Weighted cluster bounds for the t–Jz model on the ladder with unequal legs at n = 1/2

Spin-½ electrons move on an infinite one-dimensional lattice with sites A and B in each cell, and the operators c are projected so that no site is doubly occupied. Each cell's bonds, with the far end's cell offset in brackets, are of three types:
  α (one leg): A–A(1), with t = 1, Jz = 0.5
  β (the other leg): B–B(1), with t = 0.3, Jz = 0.04
  γ (rungs): A–B, with t = 1, Jz = 0.5
Each site has three bonds.

  H = Σ_bonds [−t T_ij + Jz(Sᶻ_i Sᶻ_j − (1/4) n_i n_j)],

with T_ij = Σ_σ (c†_iσ c_jσ + h.c.), n_i = n_i↑ + n_i↓ and S_i the spin at i. There are n = 1/2 electrons per site, or 1 per cell, with any magnetization, and e is the ground-state energy per site. How well do clusters of 2 to 10 sites bound e from below?

Bounds are rounded outwards (lower ones down, upper ones up). Unless stated otherwise, gaps and percentages come from the printed numbers.

Single bonds. First write H as a sum of two-site operators h.
  α, 1 per cell (1 = A, 2 = A): h = −T_12 + 0.5 Sᶻ_1 Sᶻ_2 − 0.125 n_1 n_2. With N = 0 to 2 electrons the lowest levels are 0, −1 and −0.25.
  β, 1 per cell (1 = B, 2 = B): h = −0.3 T_12 + 0.04 Sᶻ_1 Sᶻ_2 − 0.01 n_1 n_2. The levels are 0, −0.3 and −0.02.
  γ, 1 per cell (1 = A, 2 = B): the same h as α.
The minima add, so e ≥ [−1 − 0.3 − 1]/2 = −1.1500.

Upper bounds come from trial states. Uncorrelated sites, filled at random, have energy −0.0325. A Fermi sea with one fixed spin direction on each site (a net spin of 0.25 per site) gives e ≤ −0.5868. Matrix-product states of bond dimension 16, 40 and 100 give e ≤ −0.6816, −0.6831 and −0.6832. A gap is the distance from a lower bound to −0.6832, relative to the energy −0.0325 + 0.6832 = 0.6507 gained over the uncorrelated sites.

Anderson's clusters. Averaging a ground state over the lattice's symmetries keeps its energy and gives equivalent terms equal means. So if a cluster operator h has the same total coefficient, for each type of term, as one cell of H − μ Σ n_i, then 2e − μ = ⟨h⟩, which is at least the lowest level λ of h over all sectors of particle number and Sᶻ. Each bound has its own best μ, and a cluster's means refer to a mixture of the lowest states of h with the right density. Several clusters (I, II, …) may share h, and then their λ add. In equal sharing, each of them counts once for every symmetric copy that it has per cell. The table gives the lower bound on e when each total is shared equally, and when the shares are optimized. Sites are named by position, so B1 is site B of cell 1.
row | sites | shape | bonds | largest sector | equal weights | optimized | gap | seconds
(a) | A0 B0 A1; A0 B0 B1 | path; path | 1α 1γ; 1β 1γ | 6 | −0.8901 | −0.8537 | 26% | <0.1
(b) | A0 B0 A1 B1 | 4-ring | 1α 1β 2γ | 12 | −0.8537 | −0.8537 | 26% | <0.1
(c) | A0 B0 A1 B1 A2 | 4-ring, one dangling site | 2α 1β 2γ | 30 | −0.7644 | −0.7552 | 11% | 0.1
(d) | A0 B0 A1 B1 A2 B2 | two 4-rings | 2α 2β 3γ | 90 | −0.7443 | −0.7276 | 6.8% | 0.1
(e) | A0 B0 A1 B1 A2 B2 A3 | two 4-rings, one dangling site | 3α 2β 3γ | 210 | −0.7281 | −0.7124 | 4.5% | 0.7
(f) | A0 B0 A1 B1 A2 B2 A3 B3 | three 4-rings | 3α 3β 4γ | 560 | −0.7359 | −0.7118 | 4.4% | 1
(g) | A0 B0 A1 B1 A2 B2 A3 B3 A4 | three 4-rings, one dangling site | 4α 3β 4γ | 1680 | −0.7196 | −0.7019 | 2.9% | 7
(h) | A0 B0 A1 B1 A2 B2 A3 B3 A4 B4 | four 4-rings | 4α 4β 5γ | 4200 | −0.7169 | −0.6975 | 2.2% | 22
With equal weights (f) loses to some smaller cluster. Optimized, (e) with 7 sites beats every equal-weight row.

Number the sites as listed, from 1. Row (a) has bonds α 13, γ 12 in I and β 23, γ 12 in II. Its optimized weights, at μ = −0.23, round to
  h on I = −T_13 − 0.75 T_12 + 0.5 Sᶻ_1 Sᶻ_3 + 0.26 Sᶻ_1 Sᶻ_2 − 0.125 n_1 n_3 − 0.1 n_1 n_2 + 0.12 n_1 + 0.08 n_3 + 0.12 n_2.
  h on II = −0.3 T_23 − 0.25 T_12 + 0.04 Sᶻ_2 Sᶻ_3 + 0.24 Sᶻ_1 Sᶻ_2 − 0.01 n_2 n_3 − 0.025 n_1 n_2 + 0.03 n_1 + 0.08 n_2 + 0.03 n_3.
With 0, 1, 2, … electrons the lowest levels are about 0.00, −1.143, −1.140, −0.10 on I; 0.00, −0.336, −0.336, 0.03 on II. The proved minima give e ≥ [−1.1431 − 0.3364 − 0.23]/2 ≥ −0.8548. A separate certificate, not shown, has less rounded coefficients, and its own minima over all particle numbers give −0.8537.

Row (c) has bonds α 13 35, β 24, γ 12 34. Its optimized weights, at μ = −0.02, round to
  h = −0.52 T_13 − 0.48 T_35 − 0.3 T_24 − 0.22 T_12 − 0.78 T_34 − 0.08 Sᶻ_1 Sᶻ_3 + 0.58 Sᶻ_3 Sᶻ_5 + 0.04 Sᶻ_2 Sᶻ_4 + 0.08 Sᶻ_1 Sᶻ_2 + 0.42 Sᶻ_3 Sᶻ_4 − 0.145 n_1 n_3 + 0.02 n_3 n_5 − 0.01 n_2 n_4 + 0.04 n_1 n_2 − 0.165 n_3 n_4 − 0.05 n_1 + 0.08 n_3 − 0.01 n_5 − 0.07 n_2 + 0.09 n_4.
The levels are about 0.00, −1.06, −1.489, −1.492, −1.27, −0.50. The proved minimum gives e ≥ [−1.4919 − 0.02]/2 ≥ −0.7560. A separate certificate with less rounded coefficients gives −0.7552.

Row (d) has bonds α 13 35, β 24 46, γ 12 34 56. Its optimized weights, at μ = 0.02, round to
  h = −(T_13 + T_35)/2 − 0.3(T_24 + T_46)/2 − 0.24(T_12 + T_56)/2 − 0.76 T_34 + 0.5(Sᶻ_1 Sᶻ_3 + Sᶻ_3 Sᶻ_5)/2 + 0.04(Sᶻ_2 Sᶻ_4 + Sᶻ_4 Sᶻ_6)/2 + 0.48(Sᶻ_1 Sᶻ_2 + Sᶻ_5 Sᶻ_6)/2 + 0.02 Sᶻ_3 Sᶻ_4 − 0.125(n_1 n_3 + n_3 n_5)/2 − 0.01(n_2 n_4 + n_4 n_6)/2 + 0.035(n_1 n_2 + n_5 n_6)/2 − 0.16 n_3 n_4 − 0.04(n_1 + n_5)/2 + 0.02 n_3 − 0.03(n_2 + n_6)/2 + 0.01 n_4.
The levels are about 0.00, −1.06, −1.42, −1.475, −1.465, −1.30, −0.56. The proved minimum gives e ≥ [−1.4753 + 0.02]/2 ≥ −0.7277. A separate certificate with less rounded coefficients gives −0.7276.

Row (f) has bonds α 13 35 57, β 24 46 68, γ 12 34 56 78. In its certificate, at μ = 0, h is the sum over rows of the coefficient times the average of the operators.
operators | equal share | mean at equal shares (uncertified) | optimized coefficient, rounded
T_ij on α bonds, total −1:
  T_13, T_57 | 2/3 | 0.61 | −0.51
  T_35 | 1/3 | 0.43 | −0.49
T_ij on β bonds, total −0.3:
  T_24, T_68 | 2/3 | 0.60 | −0.13
  T_46 | 1/3 | 0.21 | −0.17
T_ij on γ bonds, total −1:
  T_12, T_78 | 1/2 | 0.74 | −0.08
  T_34, T_56 | 1/2 | 0.67 | −0.92
Sᶻ_i Sᶻ_j on α bonds, total 0.5:
  Sᶻ_1 Sᶻ_3, Sᶻ_5 Sᶻ_7 | 2/3 | −0.03 | 0.24
  Sᶻ_3 Sᶻ_5 | 1/3 | −0.01 | 0.26
n_i n_j on α bonds, total −0.125:
  n_1 n_3, n_5 n_7 | 2/3 | 0.19 | −0.06
  n_3 n_5 | 1/3 | 0.23 | −0.065
Sᶻ_i Sᶻ_j on β bonds, total 0.04:
  Sᶻ_2 Sᶻ_4, Sᶻ_6 Sᶻ_8 | 2/3 | −0.03 | 0.05
  Sᶻ_4 Sᶻ_6 | 1/3 | −0.01 | −0.01
n_i n_j on β bonds, total −0.01:
  n_2 n_4, n_6 n_8 | 2/3 | 0.14 | −0.01
  n_4 n_6 | 1/3 | 0.20 | 0
Sᶻ_i Sᶻ_j on γ bonds, total 0.5:
  Sᶻ_1 Sᶻ_2, Sᶻ_7 Sᶻ_8 | 1/2 | −0.03 | 0.09
  Sᶻ_3 Sᶻ_4, Sᶻ_5 Sᶻ_6 | 1/2 | −0.03 | 0.41
n_i n_j on γ bonds, total −0.125:
  n_1 n_2, n_7 n_8 | 1/2 | 0.12 | 0.06
  n_3 n_4, n_5 n_6 | 1/2 | 0.14 | −0.185
n_i on A, total 0:
  n_1, n_7 | 1/2 | 0.52 | −0.04
  n_3, n_5 | 1/2 | 0.52 | 0.04
n_i on B, total 0:
  n_2, n_8 | 1/2 | 0.49 | −0.05
  n_4, n_6 | 1/2 | 0.47 | 0.05
The levels are about 0.00, −0.85, −1.28, −1.374, −1.424, −1.399, −1.35, −1.09, −0.52. The proved minimum gives e ≥ −1.4237/2 ≥ −0.7119. A separate certificate with less rounded coefficients gives −0.7118. Equal weights let ⟨T_24⟩ exceed ⟨T_46⟩ by 0.39, and the optimum brings both to about 0.43.

Reweighting (f) gains 0.0241, or 46% of its gap at equal weights. By the unrounded bounds of separate runs, reweighting only T_ij gives 96% of that gain, only Sᶻ_i Sᶻ_j gives 17%, only n_i n_j gives 11% and only n_i gives under 1%. Reweighting all but T_ij gives 74%, all but Sᶻ_i Sᶻ_j gives 99%, all but n_i n_j gives over 99% and all but n_i gives over 99%.

The gap 0.0286 of (f) splits among the terms of H by the difference of their uncertified means:
term | coefficient per site | mean in the bound | in the best trial state | part of the gap
T_ij on α bonds | −0.5 | 0.5203 | 0.4489 | 0.0357
T_ij on β bonds | −0.15 | 0.4281 | 0.3308 | 0.0146
T_ij on γ bonds | −0.5 | 0.6982 | 0.7456 | −0.0237
n_i n_j on α bonds | −0.0625 | 0.2179 | 0.2312 | −0.0008
Sᶻ_i Sᶻ_j on γ bonds | 0.25 | −0.0317 | −0.0262 | 0.0014
n_i n_j on γ bonds | −0.0625 | 0.1391 | 0.1182 | 0.0013
Three smaller terms, not listed, make up 0.00005.

Result: −0.6975 ≤ e ≤ −0.6832, a gap of 2.2%. The lower bound comes from row (h), by a separate certificate that is not shown. The best mean-field energy found, −0.5868, is too high by 0.0964 to 0.1107.